Extending a lower bound as orbitals are added: the valence electrons of arsine

Arsine (AsH₃, SMILES [AsH3]). Bond lengths in Å: As–H2, As–H3, As–H4 1.50. We keep 8 electrons in 7 localized RHF/def2-SVP orbitals, and freeze the other 28. Filled in the mean field: 1 = σ(As–H2), 2 = σ(As–H3), 3 = σ(As–H4), 4 = sp(As). Empty: 5 = σ*(As–H2), 6 = σ*(As–H4), 7 = σ*(As–H3).

Let a_p and b_p remove an up and a down electron from orbital p, and E_pq = a_p†a_q + b_p†b_q. Then H = Σ h_pq E_pq + ½ Σ (pq|rs) (E_pq E_rs − δ_qr E_ps) is defined by these rounded integrals, with h_pq = h_qp and (pq|rs) = (qp|rs) = (rs|pq). Any others are set to zero. That can drop small repulsion integrals. With that and the rounding, this H is only a model of the active space. Energies are in millihartree.
h11 = −2947, h22 = −2947, h33 = −2947, h44 = −2783, h55 = −2329, h66 = −2329, h77 = −2328, h12 = −114, h13 = −114, h14 = −136, h15 = −151, h16 = −64, h17 = −64, h23 = −114, h24 = −136, h25 = −64, h26 = −64, h27 = −151, h34 = −136, h35 = −64, h36 = −151, h37 = −64, h45 = −86, h46 = −86, h47 = −86, h56 = 9, h57 = 9, h67 = 9
(11|11) = 576, (11|22) = 303, (11|33) = 303, (11|44) = 308, (11|55) = 487, (11|66) = 305, (11|77) = 305, (22|22) = 576, (22|33) = 303, (22|44) = 308, (22|55) = 305, (22|66) = 305, (22|77) = 487, (33|33) = 576, (33|44) = 308, (33|55) = 305, (33|66) = 487, (33|77) = 305, (44|44) = 484, (44|55) = 335, (44|66) = 335, (44|77) = 335, (55|55) = 462, (55|66) = 307, (55|77) = 307, (66|66) = 462, (66|77) = 307, (77|77) = 462
(14|14) = 16, (15|15) = 120, (24|24) = 16, (27|27) = 120, (34|34) = 16, (36|36) = 120, (45|45) = 40, (46|46) = 40, (47|47) = 40
(11|12) = 15, (11|13) = 15, (11|14) = 23, (11|15) = −85, (11|25) = 24, (11|27) = 39, (11|35) = 24, (11|36) = 39, (11|45) = 57, (11|56) = 18, (11|57) = 18, (22|12) = 15, (22|15) = 39, (22|17) = 24, (22|23) = 15, (22|24) = 23, (22|27) = −85, (22|36) = 39, (22|37) = 24, (22|47) = 57, (22|57) = 18, (22|67) = 18, (33|13) = 15, (33|15) = 39, (33|16) = 24, (33|23) = 15, (33|26) = 24, (33|27) = 39, (33|34) = 23, (33|36) = −85, (33|46) = 57, (33|56) = 18, (33|67) = 18, (44|15) = 60, (44|27) = 60, (44|36) = 60, (55|15) = −69, (55|25) = 15, (55|27) = 41, (55|35) = 15, (55|36) = 41, (55|45) = 33, (66|15) = 41, (66|16) = 15, (66|26) = 15, (66|27) = 41, (66|36) = −69, (66|46) = 33, (77|15) = 41, (77|17) = 15, (77|27) = −69, (77|36) = 41, (77|37) = 15, (77|47) = 33
(14|45) = 21, (24|47) = 21, (34|46) = 21

We have numbered the empty orbitals roughly in order of falling occupation, from a preliminary diagonalization of the whole active space. We begin with orbitals 1 to 6, dropping every term of H that has another, and then bring back orbital 7. H, E₀, the operators and the sums over orbitals always refer to the orbitals kept so far.

E₀ is the lowest energy of this finite-basis H for 8 electrons with total spin 0. ⟨H⟩ is linear in the moments γ_pq = ⟨E_pq⟩ and Γ(pq|rs) = ⟨E_pq E_rs⟩ − δ_qr γ_ps, the spin-free one- and two-electron reduced density matrices (RDMs). As H is real, we can take the state to be real, with γ_pq = γ_qp and Γ(pq|rs) = Γ(rs|pq) = Γ(qp|sr). Minimizing ⟨H⟩ over all values of the moments that meet a chosen set of necessary conditions is a semidefinite program, and gives a lower bound (the variational 2-RDM method, or bootstrap).

Our operators are the excitations E_pq, the triplet excitations M_pq = √6 b_p†a_q, the singlet pairs S_pq = b_q a_p + b_p a_q, the triplet pairs T_pq = √6 a_q a_p, the hole pairs S† and T†, and c_p = √2 a_p and c†. The square roots only clear fractions. Averaging a state over all directions of its spin leaves γ and Γ unchanged, so we always do so, for trial states too. Then γ and Γ determine the averages of our operators' products. Normal ordering gives
⟨M_pq†M_rs⟩ = 3δ_pr γ_qs − Γ(qp|rs) − 2Γ(qs|rp)
⟨S_pq†S_rs⟩ = Γ(pr|qs) + Γ(ps|qr)
⟨T_pq†T_rs⟩ = Γ(pr|qs) − Γ(ps|qr)
For holes, add 2δ_pq w_rs + 2δ_rs w_pq − δ_ps w_rq − δ_rq w_ps to each Γ(pq|rs), where w = δ − γ.

The N-representability conditions that we impose are:
- Sum rules, two for the number of electrons and one for the total spin: Σ γ_pp = 8, Σ_r Γ(pq|rr) = 7γ_pq and Σ_r Γ(pr|rq) = −2γ_pq.
- Box bounds: 0 ≤ γ_pp ≤ 2, 0 ≤ Γ(pp|qq) ≤ 4, and any other γ is within ±1 and Γ within ±2.
- ⟨A†A⟩ ≥ 0 for each single operator A above.
- The square O†O has ⟨O†O⟩ ≥ 0 for every real combination O of the operators in a chosen basis, so that their moment matrix ⟨A†B⟩ is positive semidefinite. It has a block for each type of operator, and the constant 1 counts as type E. Complete blocks give the P (S, T), Q (S†, T†) and G (E, M) conditions.

This H is small enough to diagonalize, so we do that first. To make a trial state, we take the main kets of the exact lowest state, and optimize and round their amplitudes. This trial state, which we don't normalize, gives an upper bound. In its kets, pq creates the singlet pair a_p†b_q† + a_q†b_p†, and pp creates a_p†b_p†.
ψ = 500|11 22 33 44⟩ − 51|11 22 44 66⟩ − 51|22 33 44 55⟩ − 21|11 22 33 45⟩ − 21|11 22 33 46⟩ + 17|11 22 35 44⟩ + 17|16 22 33 44⟩ + 14|11 25 33 44⟩ + 14|11 26 33 44⟩ − 13|11 22 33 55⟩ − 13|11 22 33 66⟩ − 13|11 22 36 44⟩ − 13|15 22 33 44⟩ + 5|22 44 55 66⟩ − 4|11 22 34 66⟩ − 4|11 23 44 66⟩ − 4|12 33 44 55⟩ − 4|13 22 44 55⟩ − 4|13 22 44 66⟩ − 4|14 22 33 55⟩ + 3|11 22 33 56⟩ + 2|11 22 45 66⟩ − 2|11 25 44 66⟩ + 2|22 33 46 55⟩ − 2|26 33 44 55⟩
Its energy is U ≈ −13836.837, and its correlation energy, counted from the determinant of its most occupied natural orbitals, is 26. The orbitals hold 1.98, 2.00, 1.98, 1.99, 0.03 and 0.03 electrons, each rounded separately. By the gap we mean U minus the lower bound, and by a gain or loss a rise or fall of the lower bound. We also solve with complete blocks beforehand, and use that bound and E₀ to judge our progress and decide when to stop.

We start with the operators that come nearest to annihilating ψ, those whose ⟨A†A⟩ in ψ is under 0.2 times its average over all states with this number and spin:
Block E: all but the constant, E11, E22, E33, E44, E51, E52, E53, E54, E61, E62, E63 and E64
Block M: all but M51, M52, M53, M54, M61, M62, M63 and M64
Block S: S15, S16, S25, S26, S35, S36, S45, S46, S55, S56, S66
Block S†: all but S55†, S56† and S66†
Block T: all but T12, T13, T14, T23, T24 and T34
Block T†: all but T56†
Block c: c5, c6
Block c†: all but c5† and c6†
The bound is then −14756.

At each step we look for single operators or small groups that would rule out the current minimizer, and shortlist them, mainly by cheap estimates that use ψ. We try each candidate by solving again, and keep the one that raises the bound most per operator. Those that we show or work through are picked afterwards: the winner, and a sample that favours large gains and violations. Choices are made before rounding, and ties or very near ties are broken arbitrarily. Gains, losses and computed bounds follow from the rounded gaps, so a very small gain or loss shows as zero. Moments, matrix entries, weights and other diagnostics are each rounded from unrounded values, so they can disagree in the last digits, or show as zero when small. Numbers are computed in floating point unless they are called proved. Proved bounds are rounded outwards, and the windows between them come from the printed numbers, as do percentages. By the minimizer we mean the optimal moments, taken near their analytic centre if they aren't unique.

The dual solution is a certificate: it writes ⟨H⟩ as the bound plus nonnegative terms, such as weighted squares. A term's slack is its value in ψ, so the slacks add up to the gap and show where the bound, or ψ, falls short. In a tight certificate, an operator's square can therefore have a large weight only if the operator nearly annihilates ψ. A certificate's split into squares isn't unique, so squares that we quote in different places can come from different splits.

Step 1. The gap is 919. We try 28 candidates, and show 11.
Terms with most slack, taking at most one from each block: 120(2 + Γ(15|15)) has 216; 120(2 + Γ(36|36)) has 216.
(a) The minimizer has Γ(36|36) = −2 (−0.20 in ψ; coefficient 120 in ⟨H⟩, counting every term with this moment), γ33 = 2, γ66 = 0, Γ(33|66) = 0 and Γ(36|63) = 0. For O = M36 − 0.6 M63,
⟨O†O⟩ = [3γ66 − 2Γ(33|66) − Γ(36|63)] + 0.36[3γ33 − 2Γ(33|66) − Γ(36|63)] + 3.6Γ(36|36) = 0.00 + 2.16 − 7.20 = −5.04, against 1.5 in ψ.
Adding M63 would constrain Γ(36|36), Γ(33|46), Γ(36|44), Γ(11|36) and 5 more, whose box-bound terms have slack 216 + 17 + 10 + 9 + 38 = 290. It gains 409.
(b) The minimizer has Γ(46|46) = −2 (−0.05 in ψ; coefficient 40 in ⟨H⟩), γ44 = 2, Γ(44|66) = 0 and Γ(46|64) = 0. For O = M46 − 0.6 M64,
⟨O†O⟩ = [3γ66 − 2Γ(44|66) − Γ(46|64)] + 0.36[3γ44 − 2Γ(44|66) − Γ(46|64)] + 3.6Γ(46|46) = 0.00 + 2.16 − 7.20 = −5.04, against 1.9 in ψ.
Adding M64 would constrain Γ(46|46), Γ(33|46), γ45, γ46 and 5 more, whose box-bound terms have slack 78 + 17 + 12 + 12 + 48 = 167. It gains 284.
(c) The minimizer has Γ(45|45) = −2 (−0.05 in ψ; coefficient 40 in ⟨H⟩), Γ(15|15) = −2 (−0.20 in ψ; coefficient 120 in ⟨H⟩), γ11 = 2, γ55 = 0, Γ(11|11) = 2, Γ(14|14) = 0, Γ(44|44) = 2 and Γ(55|55) = 0. For O = S11† + S44† + S55†,
⟨O†O⟩ = [4 − 4γ11 + 2Γ(11|11)] + [4 − 4γ44 + 2Γ(44|44)] + [4 − 4γ55 + 2Γ(55|55)] + 4Γ(14|14) + 4Γ(15|15) + 4Γ(45|45) = 0.00 + 0.00 + 4.00 + 0.00 − 8.00 − 8.00 = −12.00, against 3.0 in ψ.
Adding S55† would constrain Γ(15|15), Γ(45|45), γ45, γ15 and 2 more, whose box-bound terms have slack 216 + 78 + 12 + 8 + 15 = 329. It gains 458.
Gains from other candidates: E11 → 303; E51 → 401; E63 → 401; M51 → 409; M54 → 284; S11 → 290; S66† → 458; T56† → 303.
We keep S55†, which puts a singlet pair into σ*(As–H2). To see why S11† and S55† go together, note that S11†|22 33 44 55⟩ = S55†|11 22 33 44⟩. These kets have amplitudes −51 and 500 in ψ, so they cancel in S11† + 0.1 S55†. Its square averages to 0.00021 in ψ, against 0.041 for S11† alone. The new certificate has S55† in the square of S11† − 0.47 S45† + 0.33 S44† + 0.17 S55† + …, with weight 181, and its cross terms with S55† supply all of the coefficient 120 of Γ(15|15) in ⟨H⟩.

In tables, O combines the new operators, and perhaps some already in the basis, so that its square has a negative average at the minimizer.

Steps 2 to 12, showing only what we keep:
step | gap | add | O | ⟨O†O⟩ | in ψ | gain
2 | 461 | S66† | S33† + S44† + S66† | −12 | 3.0 | 446
3 | 14.74 | E22 | E16 + E35 − 0.2 E22 | −0.10 | 0.074 | 7.16
4 | 7.58 | S11 | S55 + 0.1 S11 | −0.030 | 0.0045 | 1.41
5 | 6.17 | S33 | S66 − 0.4 S36 + 0.1 S33 | −0.029 | 0.0056 | 1.14
6 | 5.03 | S44 | S66 − 0.5 S36 + 0.4 S46 + 0.1 S33 + 0.06 S44 | −0.011 | 0.0063 | 0.92
7 | 4.11 | M53 | M33 − 0.6 M55 + 0.1 M53 | −0.018 | 0.025 | 0.80
8 | 3.31 | M61 | M11 − 0.6 M66 + 0.1 M61 | −0.018 | 0.025 | 0.80
9 | 2.506 | S56† | S44† + S45† + 0.7 S46† − 0.6 S15† − 0.14 S56† | −0.017 | 0.0071 | 0.362
10 | 2.144 | M54 | M55 − 0.8 M45 + 0.4 M46 + 0.08 M54 − 0.05 M53 | −0.010 | 0.012 | 0.347
11 | 1.797 | T56† | T45† − 0.8 T46† − 0.7 T15† + 0.1 T56† | −0.016 | 0.0061 | 0.126
12 | 1.671 | M64 | M44 − 0.5 M24 − 0.1 M41 − 0.06 M64 − 0.055 M54 | −0.0010 | 0.00065 | 0.174

With 12 operators added, the gap is 1.497. We stop here, and accept this gap against the 0.693 that complete blocks would leave. We try removing each operator in turn, and drop 31 that add little. We keep these, with a gap of 1.585:
Complete blocks: S†, T†
Block E: E13, E15, E16, E21, E22, E23, E24, E31, E34, E36, E41, E43, E45, E46
Block M: all but M22, M51, M52, M62 and M63
Block S: S11, S15, S33, S36, S44, S45, S46, S55, S56, S66

The sum-of-squares certificate for the conditions that we chose, rounded to rational numbers and verified in exact arithmetic, proves E₀ ≥ −13838.422.

With the trial state, we have proved −13838.422 ≤ E₀ ≤ −13836.837, a window of 1.585, or 6.1% of ψ's correlation energy. Our earlier diagonalization gave E₀ ≈ −13837.088, so the lower bound is off by 1.334 and the upper by 0.251.

Now bring back orbital 7, σ*(As–H3). That can lower E₀, so the last lower bound need not hold.

As before, we first diagonalize H, solve with complete blocks, and make a trial state:
ψ = 100|11 22 33 44⟩ − 10|11 22 44 66⟩ − 10|11 33 44 77⟩ − 10|22 33 44 55⟩ − 3|11 22 33 45⟩ − 3|11 22 33 46⟩ − 3|11 22 33 47⟩ − 3|11 22 33 55⟩ − 3|11 22 33 66⟩ − 3|11 22 33 77⟩ + 3|11 22 35 44⟩ − 3|11 22 36 44⟩ + 3|11 22 37 44⟩ + 3|11 25 33 44⟩ + 3|11 26 33 44⟩ − 3|11 27 33 44⟩ − 3|15 22 33 44⟩ + 3|16 22 33 44⟩ + 3|17 22 33 44⟩ − |11 22 34 66⟩ − |11 23 44 66⟩ − |11 23 44 77⟩ − |11 24 33 77⟩ + |11 44 66 77⟩ − |12 33 44 55⟩ − |13 22 44 55⟩ − |13 22 44 66⟩ − |14 22 33 55⟩ + |22 44 55 66⟩ + |33 44 55 77⟩
Its energy is U ≈ −13853.257, and its correlation energy, counted from the determinant of its most occupied natural orbitals, is 38. The orbitals hold 1.97, 1.97, 1.97, 1.99, 0.03, 0.03 and 0.03 electrons, each rounded separately.

With the basis that we have, the bound is −16928.

No operator in the basis acts on the new orbital yet. So for as long as box bounds account for over 30% of the gap, we try whole classes of operators that do, and keep the class that gains most per operator if it closes at least a fifth of the gap. The gap is 3075.
Terms with most slack: 213(2 − Γ(22|27)) has 438; 181(2 − Γ(27|77)) has 361; 120(2 + Γ(27|27)) has 217.
The off-diagonal moments that lower the minimizer's energy most, relative to ψ, are Γ(22|27) = 2 (−0.06 in ψ; coefficient −170 in ⟨H⟩), Γ(27|77) = 2 (0.01 in ψ; coefficient −138 in ⟨H⟩), Γ(27|44) = −2 (−0.10 in ψ; coefficient 120 in ⟨H⟩) and Γ(27|27) = −2 (−0.19 in ψ; coefficient 120 in ⟨H⟩).
add | gain
E17, E27, E37, E47, E57, E67 | 565
E17, E27, E37, E47, E57, E67, E71, E72, E73, E74, E75, E76, E77 | 1925
E71, E72, E73, E74, E75, E76 | 337
M17, M27, M37, M47, M57, M67 | 1983
M17, M27, M37, M47, M57, M67, M71, M72, M73, M74, M75, M76, M77 | 3031
M71, M72, M73, M74, M75, M76 | 1915
S17, S27, S37, S47, S57, S67, S77 | 788
S17†, S27†, S37†, S47†, S57†, S67†, S77† | 2240
T17, T27, T37, T47, T57, T67 | 1
T17†, T27†, T37†, T47†, T57†, T67† | 579
We keep M17, M27, M37, M47, M57 and M67.

The gap is 1092.
Slack in each block or other part of the certificate, leaving out any that rounds to zero: box bounds 1026, single operators 8, E 3, M 26, S 4, S† 24, T† 1.
Terms with most slack: 120(2 + Γ(27|27)) has 217; 86(2 − Γ(24|72)) has 168; 39(2 − Γ(12|27)) has 80.
Off the diagonal, the energy is lowered most by Γ(22|27) = 1.60 (−0.06 in ψ; coefficient −170 in ⟨H⟩), Γ(27|44) = −1.94 (−0.10 in ψ; coefficient 120 in ⟨H⟩) and Γ(27|27) = −2 (−0.19 in ψ; coefficient 120 in ⟨H⟩).
add | gain
E17, E27, E37, E47, E57, E67 | 471
E17, E27, E37, E47, E57, E67, E71, E72, E73, E74, E75, E76, E77 | 919
E71, E72, E73, E74, E75, E76 | 341
M71, M72, M73, M74, M75, M76 | 959
M71, M72, M73, M74, M75, M76, M77 | 1048
S17, S27, S37, S47, S57, S67, S77 | 680
S17†, S27†, S37†, S47†, S57†, S67†, S77† | 1017
T17, T27, T37, T47, T57, T67 | 0
T17†, T27†, T37†, T47†, T57†, T67† | 676
We keep M71, M72, M73, M74, M75 and M76.

The gap is 132.6.
Terms with most slack: 32(2 + Γ(27|77)) has 64; the square of M27 − 0.48 M44 − 0.43 M11 − 0.43 M33 + … with weight 59 has 15.
add | gain
E17, E27, E37, E47, E57, E67 | 45.3
E17, E27, E37, E47, E57, E67, E71, E72, E73, E74, E75, E76, E77 | 88.8
E71, E72, E73, E74, E75, E76 | 4.2
M77 | 88.6
S17, S27, S37, S47, S57, S67, S77 | 74.6
S17†, S27†, S37†, S47†, S57†, S67†, S77† | 111.7
T17, T27, T37, T47, T57, T67 | 0.5
T17†, T27†, T37†, T47†, T57†, T67† | 27.1
We keep M77, which flips the spin in σ*(As–H3).

If a square averages to −v at the minimizer, forcing it up to zero should raise the bound by about kv²/2, where k is its stiffness. A new operator often gains more than that, since it allows other squares too. One extra solve gives the stiffness of every square: 1/k = gᵀ(∇²Φ)⁻¹g, where g is the gradient of that average with respect to the independent moments, and Φ = −μ Σ log det is the interior-point solver's barrier, summed over the blocks and scalar inequalities, at the central path's point with μ = gap/200. These estimates can be a poor guide, so we leave them out at steps where box bounds account for much of the gap.

Step 1. The gap is 44.0. We try 30 candidates, and show 10.
(a) The minimizer has Γ(27|27) = −0.38 (−0.19 in ψ; coefficient 120 in ⟨H⟩), Γ(22|22) = 1.79 and Γ(77|77) = 0.052. For O = S77 + 0.2 S22,
⟨O†O⟩ = 2Γ(77|77) + 0.08Γ(22|22) + 0.8Γ(27|27) = 0.104 + 0.143 − 0.304 = −0.057, against 0.047 in ψ.
Adding S22 and S77 would give the enlarged matrix the lowest eigenvalue −0.12, whose eigenvector's square has stiffness 200, which suggests a gain of 1.4. They gain 3.8, and separately they gain 0.0 and 0.3.
(b) The minimizer has Γ(22|22) = 1.790 (1.97 in ψ), γ22 = 1.892 and γ77 = 0.11. For O = S22† + 0.2 S77†,
⟨O†O⟩ = [4 − 4γ22 + 2Γ(22|22)] + 0.04[4 − 4γ77 + 2Γ(77|77)] + 0.8Γ(27|27) = 0.012 + 0.147 − 0.304 = −0.145, against 0.041 in ψ.
Adding S77† would give eigenvalue −0.21 and stiffness 450, so we expect 10. It gains 13.0.
(c) The minimizer has γ55 = 0.09 (0.03 in ψ) and Γ(11|45) = −0.21 (−0.11 in ψ; coefficient 114 in ⟨H⟩). For A = T15†, B = T14†, C = T35† and D = T57†,
⟨A†A⟩ = 6 − 3γ11 − 3γ55 + Γ(11|55) − Γ(15|51) = 0.0446
⟨A†B⟩ = −3γ45 + Γ(11|45) − Γ(14|51) = −0.0390, ⟨B†B⟩ = 6 − 3γ11 − 3γ44 + Γ(11|44) − Γ(14|41) = 0.043
⟨A†C⟩ = −3γ13 + Γ(13|55) − Γ(15|53) = 0.003, ⟨B†C⟩ = Γ(13|45) − Γ(15|43) = −0.001, ⟨C†C⟩ = 6 − 3γ33 − 3γ55 + Γ(33|55) − Γ(35|53) = 0.07
⟨A†D⟩ = 3γ17 + Γ(15|57) − Γ(17|55) = 0.308, ⟨B†D⟩ = Γ(15|47) − Γ(17|45) = −0.008, ⟨C†D⟩ = 3γ37 + Γ(35|57) − Γ(37|55) = 0.34, ⟨D†D⟩ = 6 − 3γ55 − 3γ77 + Γ(55|77) − Γ(57|75) = 5.53
So O = A + 0.8B + 0.3C − 0.07D has ⟨O†O⟩ = −0.012, against 0.011 in ψ.
Adding T57† would give eigenvalue −0.022 and stiffness 180, so we expect less than 0.1. It gains 0.2.
Gains from other candidates: E33, E66 and E77 → 8.3; E33 and E77 → 3.3; M51 → 1.0; S34 → 0.3; S27† → 3.7; T27† → 5.7; T67† → 0.2.
We keep S77†, which puts a singlet pair into σ*(As–H3). Note that S22†|11 33 44 77⟩ = S77†|11 22 33 44⟩. These kets have amplitudes −10 and 100 in ψ, so they cancel in S22† + 0.1 S77†. Its square averages to 0.00066 in ψ, against 0.039 for S22† alone. The new certificate has S77† in the square of S22† + 0.49 S44† + 0.2 S24† + 0.18 S77† + …, with weight 88, and its cross terms with S77† supply 63 of the coefficient 120 of Γ(27|27) in ⟨H⟩.

Step 2. The gap is 31.0. We try 31 candidates, and show 9.
(a) The minimizer has γ27 = −0.16 (−0.05 in ψ; coefficient −302 in ⟨H⟩). For A = S27†, B = S22† and C = S77†,
⟨A†A⟩ = 2 − γ22 − γ77 + Γ(22|77) + Γ(27|72) = 0
⟨A†B⟩ = −2γ27 + 2Γ(22|27) = 0.01, ⟨B†B⟩ = 4 − 4γ22 + 2Γ(22|22) = 0.09
⟨A†C⟩ = −2γ27 + 2Γ(27|77) = 0.44, ⟨B†C⟩ = 2Γ(27|27) = −0.56, ⟨C†C⟩ = 4 − 4γ77 + 2Γ(77|77) = 3.70
So O = A − 0.7B − 0.2C has ⟨O†O⟩ = −0.15, against 0.046 in ψ.
Adding S27† would give eigenvalue −0.10 and stiffness 520, so we expect 2.6. It gains 8.7.
(b) The minimizer has Γ(22|22) = 1.87 (1.97 in ψ). For A = S22†, B = S47† and C = S77†,
⟨A†A⟩ = 4 − 4γ22 + 2Γ(22|22) = 0.088
⟨A†B⟩ = 2Γ(24|27) = −0.0404, ⟨B†B⟩ = 2 − γ44 − γ77 + Γ(44|77) + Γ(47|74) = 0.021
⟨A†C⟩ = 2Γ(27|27) = −0.556, ⟨B†C⟩ = −2γ47 + 2Γ(47|77) = 0.161, ⟨C†C⟩ = 4 − 4γ77 + 2Γ(77|77) = 3.70
So O = A + 0.7B + 0.1C has ⟨O†O⟩ = −0.010, against 0.0059 in ψ.
Adding S47† would give eigenvalue −0.017 and stiffness 1200, so we expect 0.2. It gains 0.7.
(c) The minimizer has Γ(22|47) = −0.22 (−0.11 in ψ; coefficient 114 in ⟨H⟩) and γ77 = 0.09 (0.03 in ψ). For A = T24† and B = T27†,
⟨A†A⟩ = 6 − 3γ22 − 3γ44 + Γ(22|44) − Γ(24|42) = 0.01
⟨A†B⟩ = −3γ47 + Γ(22|47) − Γ(24|72) = −0.14, ⟨B†B⟩ = 6 − 3γ22 − 3γ77 + Γ(22|77) − Γ(27|72) = 0
So O = A + B has ⟨O†O⟩ = −0.27, against 0.011 in ψ.
Adding T27† would give eigenvalue −0.17 and stiffness 110, so we expect 1.6. It gains 4.8.
Gains from other candidates: E11, E27 and E77 → 3.5; E27 and E77 → 1.2; E75 → 0.2; M51 → 0.9; S27 and S77 → 5.7; S17† → 0.5.
We keep S27†, which puts a singlet pair into σ(As–H3) and σ*(As–H3). Since S27† puts an electron into the nearly full σ(As–H3), it nearly annihilates ψ, and its square averages to only 0.0072 there. The new certificate has S27† in the square of S27† − 0.29 S22† + 0.13 S45† + 0.11 S12† + …, with weight 182, and its cross terms with S27† supply 39 of the coefficient 48 of Γ(17|22) in ⟨H⟩.

Step 3. The gap is 22.34. We try 29 candidates, and show 11.
Terms with most slack: the square of M75 + M76 + 0.5 M27 − 0.49 M44 + … with weight 19 has 4.4; the square of S22† − 0.81 S27† + 0.68 S33† + 0.67 S11† + … with weight 49 has 1.8.
(a) The minimizer has γ77 = 0.062 (0.029 in ψ) and γ26 = 0.15 (0.06 in ψ; coefficient −128 in ⟨H⟩). For A = S27†, B = S67† and C = S77†,
⟨A†A⟩ = 2 − γ22 − γ77 + Γ(22|77) + Γ(27|72) = 0.0091
⟨A†B⟩ = −γ26 + Γ(26|77) + Γ(27|76) = −0.149, ⟨B†B⟩ = 2 − γ66 − γ77 + Γ(66|77) + Γ(67|76) = 1.93
⟨A†C⟩ = −2γ27 + 2Γ(27|77) = 0.132, ⟨B†C⟩ = −2γ67 + 2Γ(67|77) = 0.01, ⟨C†C⟩ = 4 − 4γ77 + 2Γ(77|77) = 3.77
So O = A + 0.1B − 0.04C has ⟨O†O⟩ = −0.0060, against 0.013 in ψ.
Adding S67† would give eigenvalue −0.021 and stiffness 1100, so we expect 0.24. It gains 0.85.
(b) The minimizer has γ77 = 0.062 (0.029 in ψ) and γ27 = −0.032 (−0.051 in ψ; coefficient −302 in ⟨H⟩). For A = T47†, B = T24† and C = T12†,
⟨A†A⟩ = 6 − 3γ44 − 3γ77 + Γ(44|77) − Γ(47|74) = 0.006
⟨A†B⟩ = 3γ27 + Γ(24|47) − Γ(27|44) = 0.020, ⟨B†B⟩ = 6 − 3γ22 − 3γ44 + Γ(22|44) − Γ(24|42) = 0.013
⟨A†C⟩ = Γ(14|27) − Γ(17|24) = −0.013, ⟨B†C⟩ = 3γ14 + Γ(12|24) − Γ(14|22) = 0.004, ⟨C†C⟩ = 6 − 3γ11 − 3γ22 + Γ(11|22) − Γ(12|21) = 0.04
So O = A − 0.8B + 0.3C has ⟨O†O⟩ = −0.024, against 0.022 in ψ.
Adding T47† would give eigenvalue −0.031 and stiffness 340, so we expect 0.16. It gains 0.36.
(c) The minimizer has Γ(22|47) = −0.19 (−0.11 in ψ; coefficient 114 in ⟨H⟩) and Γ(24|72) = 0.12 (0.06 in ψ; coefficient 0 in ⟨H⟩). For A = T27† and B = T24†,
⟨A†A⟩ = 6 − 3γ22 − 3γ77 + Γ(22|77) − Γ(27|72) = 0
⟨A†B⟩ = −3γ47 + Γ(22|47) − Γ(24|72) = −0.08, ⟨B†B⟩ = 6 − 3γ22 − 3γ44 + Γ(22|44) − Γ(24|42) = 0.01
So O = A + 0.9B has ⟨O†O⟩ = −0.14, against 0.011 in ψ.
Adding T27† would give eigenvalue −0.11 and stiffness 190, so we expect 1.1. It gains 2.62.
Gains from other candidates: E26 → 0.31; E27 → 0.15; M22, M52 and M62 → 2.73; M22 and M62 → 1.27; M52 → 1.26; M62 → 1.27; M63 → 0.76; S57† → 0.84.
We keep T27†, which puts a triplet pair into σ(As–H3) and σ*(As–H3). Since T27† puts an electron into the nearly full σ(As–H3), it nearly annihilates ψ, and its square averages to only 0.011 there. The new certificate has T27† in the square of T27† + 0.54 T24† − 0.22 T12† + 0.22 T23† + …, with weight 42, and its cross terms with T27† supply 45 of the coefficient 114 of Γ(22|47) in ⟨H⟩.

Step 4. The gap is 19.72. We try 31 candidates, and show 10.
Off the diagonal, the energy is lowered most by γ26 = 0.14 (0.06 in ψ; coefficient −128 in ⟨H⟩), γ25 = 0.14 (0.06 in ψ; coefficient −128 in ⟨H⟩), Γ(27|27) = −0.28 (−0.19 in ψ; coefficient 120 in ⟨H⟩) and Γ(15|15) = −0.25 (−0.19 in ψ; coefficient 120 in ⟨H⟩).
add | lowest eigenvector of the enlarged matrix | eigenvalue −v | eigenvector's square in ψ | k | kv²/2 | gain
M51 | 0.6 M15 − 0.4 M27 + 0.3 M57 − 0.1 M51 + … | −0.053 | 0.038 | 170 | 0.24 | 0.66
M63 | 0.6 M36 − 0.4 M27 + 0.3 M67 − 0.1 M63 + … | −0.054 | 0.038 | 170 | 0.25 | 0.67
S12 | 0.8 S66 − 0.4 S15 − 0.4 S55 + 0.1 S12 + … | −0.011 | 0.016 | 810 | 0.05 | 0.14
S22, S27, S77 | 0.9 S77 − 0.4 S27 + 0.1 S22 − 0.07 S15 + … | −0.089 | 0.0094 | 690 | 2.7 | 4.75
S22, S77 | S77 + 0.1 S22 + 0.09 S56 − 0.09 S15 + … | −0.076 | 0.0090 | 940 | 2.7 | 3.78
S34 | 0.6 S66 − 0.5 S36 + 0.5 S55 − 0.05 S34 + … | −0.0036 | 0.0058 | 11000 | 0.07 | 0.20
S57† | 0.7 S27† + 0.4 S15† − 0.3 S44† + 0.1 S57† + … | −0.016 | 0.012 | 2300 | 0.29 | 1.02
S57†, S67† | 0.8 S27† − 0.3 S44† + 0.2 S15† + 0.2 S36† + … | −0.026 | 0.014 | 2300 | 0.78 | 2.62
S67† | 0.7 S27† + 0.4 S36† − 0.3 S44† + 0.1 S67† + … | −0.016 | 0.012 | 2300 | 0.29 | 1.03
T57†, T67† | 0.9 T27† − 0.3 T15† − 0.3 T36† − 0.2 T23† + … | −0.073 | 0.031 | 370 | 1.0 | 2.30
We keep S22 and S77. Note that S77|11 33 44 77⟩ = S22|11 22 33 44⟩. These kets have amplitudes −10 and 100 in ψ, so they cancel in S77 + 0.1 S22. Its square averages to 0.0057 in ψ, against 0.044 for S77 alone. The new certificate has S22 in the square of S77 − 0.14 S45 − 0.14 S46 + 0.13 S22 + …, with weight 84, and its cross terms with S22 supply 44 of the coefficient 120 of Γ(27|27) in ⟨H⟩.

Step 5. The gap is 15.94. We try 29 candidates, and show 8.
Terms with most slack: the square of M66 + 0.98 M55 − 0.96 M75 − 0.96 M76 + … with weight 8.6 has 2.3; the square of S36† − 0.98 S33† − 0.77 S11† + 0.76 S15† + … with weight 35 has 1.4; the square of S55 + S66 − 0.51 S15 − 0.51 S36 + … with weight 41 has 0.7.
add | eigenvector | −v | in ψ | k | kv²/2 | gain
E25, E26 | 0.6 E25 + 0.6 E26 + 0.2 E31 + 0.2 E13 + … | −0.045 | 0.019 | 930 | 0.94 | 1.31
M51 | 0.6 M15 − 0.4 M36 − 0.2 M27 − 0.1 M51 + … | −0.048 | 0.034 | 150 | 0.17 | 0.46
M62 | 0.7 M66 + 0.4 M65 + 0.2 M42 − 0.1 M62 + … | −0.055 | 0.052 | 650 | 1.0 | 1.69
M52 | 0.7 M55 + 0.4 M56 + 0.2 M42 − 0.1 M52 + … | −0.055 | 0.052 | 650 | 1.0 | 1.69
M63 | 0.6 M36 − 0.4 M15 − 0.2 M27 − 0.1 M63 + … | −0.048 | 0.033 | 150 | 0.17 | 0.47
S12 | 0.5 S77 + 0.5 S15 − 0.5 S66 − 0.1 S12 + … | −0.017 | 0.018 | 1100 | 0.16 | 0.29
S27 | 0.7 S27 − 0.6 S77 − 0.3 S55 − 0.3 S66 + … | −0.026 | 0.0070 | 850 | 0.29 | 0.97
T57†, T67† | 0.9 T27† − 0.2 T36† − 0.2 T15† − 0.1 T23† + … | −0.064 | 0.030 | 470 | 1.0 | 2.11
We keep M62, which moves an electron from σ(As–H3) to σ*(As–H4) and flips its spin.

Steps 6 to 11, showing only what we keep:
step | gap | add | O | ⟨O†O⟩ | in ψ | gain
6 | 14.25 | M52 | M55 − 0.5 M25 − 0.1 M52 + 0.04 M54 | −0.023 | 0.039 | 1.36
7 | 12.89 | S27 | S77 − 0.9 S27 + 0.1 S22 | −0.037 | 0.014 | 1.37
8 | 11.52 | M63 | M36 − 0.7 M37 − 0.4 M25 − 0.1 M63 | −0.039 | 0.0035 | 0.62
9 | 10.90 | M51 | M15 − 0.7 M17 − 0.4 M26 − 0.1 M51 | −0.045 | 0.0032 | 0.58
10 | 10.32 | T47†, T57†, T67† | T27† − 0.7 T47† + 0.07 T57† + 0.07 T67† | −0.033 | 0.012 | 1.24
11 | 9.08 | S67 | S66 + 0.6 S67 − 0.4 S36 + 0.1 S33 + 0.03 S44 | −0.010 | 0.0041 | 0.31

With 27 operators added, the gap is 8.77. We stop here to keep the program small. We try removing each operator in turn, and drop 21 that add little. We keep these, with a gap of 9.24:
Block M: all but M22
Block S: S11, S15, S22, S27, S33, S36, S44, S45, S46, S55, S56, S66, S67, S77
Block S†: all but S16†, S17†, S26†, S35†, S37†, S47†, S57† and S67†
Block T†: all but T17†, T25†, T26†, T35†, T37† and T46†

The sum-of-squares certificate for the conditions that we chose, rounded to rational numbers and verified in exact arithmetic, proves E₀ ≥ −13862.50. These are some of its main squares:
weight | operator | slack
143 | S22† − 0.47 S27† + 0.16 S24† + 0.13 S77† + … | 0.4
131 | S33† − 0.42 S36† + 0.13 S44† + 0.13 S66† + … | 0.3
124 | M77 + 0.57 M33 + 0.56 M11 + 0.56 M66 + … | 0.3
102 | S11† + 0.2 S44† + 0.17 S14† + 0.16 S45† + … | 0.2
90 | S66 − 0.5 S36 + 0.2 S46 + 0.15 S56 + … | 0.4
Note that S33†|11 22 44 66⟩ = S66†|11 22 33 44⟩. These kets have amplitudes −10 and 100 in ψ, so they cancel in S33† + 0.1 S66†. Its square averages to 0.00066 in ψ, against 0.039 for S33† alone.

With the trial state, we have proved −13862.50 ≤ E₀ ≤ −13853.25, a window of 9.25, or 24% of ψ's correlation energy. Our earlier diagonalization gave E₀ ≈ −13854.98, so the lower bound is off by 7.52 and the upper by 1.73.

Here is a summary, with the gaps that complete blocks would leave, alone and with the T1 and T2 conditions (⟨O†O + OO†⟩ ≥ 0 for every cubic O):
orbitals | operators kept | gap | with P, Q and G | with T1 and T2 too
6 | 91 | 1.585 | 0.693 | 0.251
7 | 97 | 9.24 | 3.99 | 1.728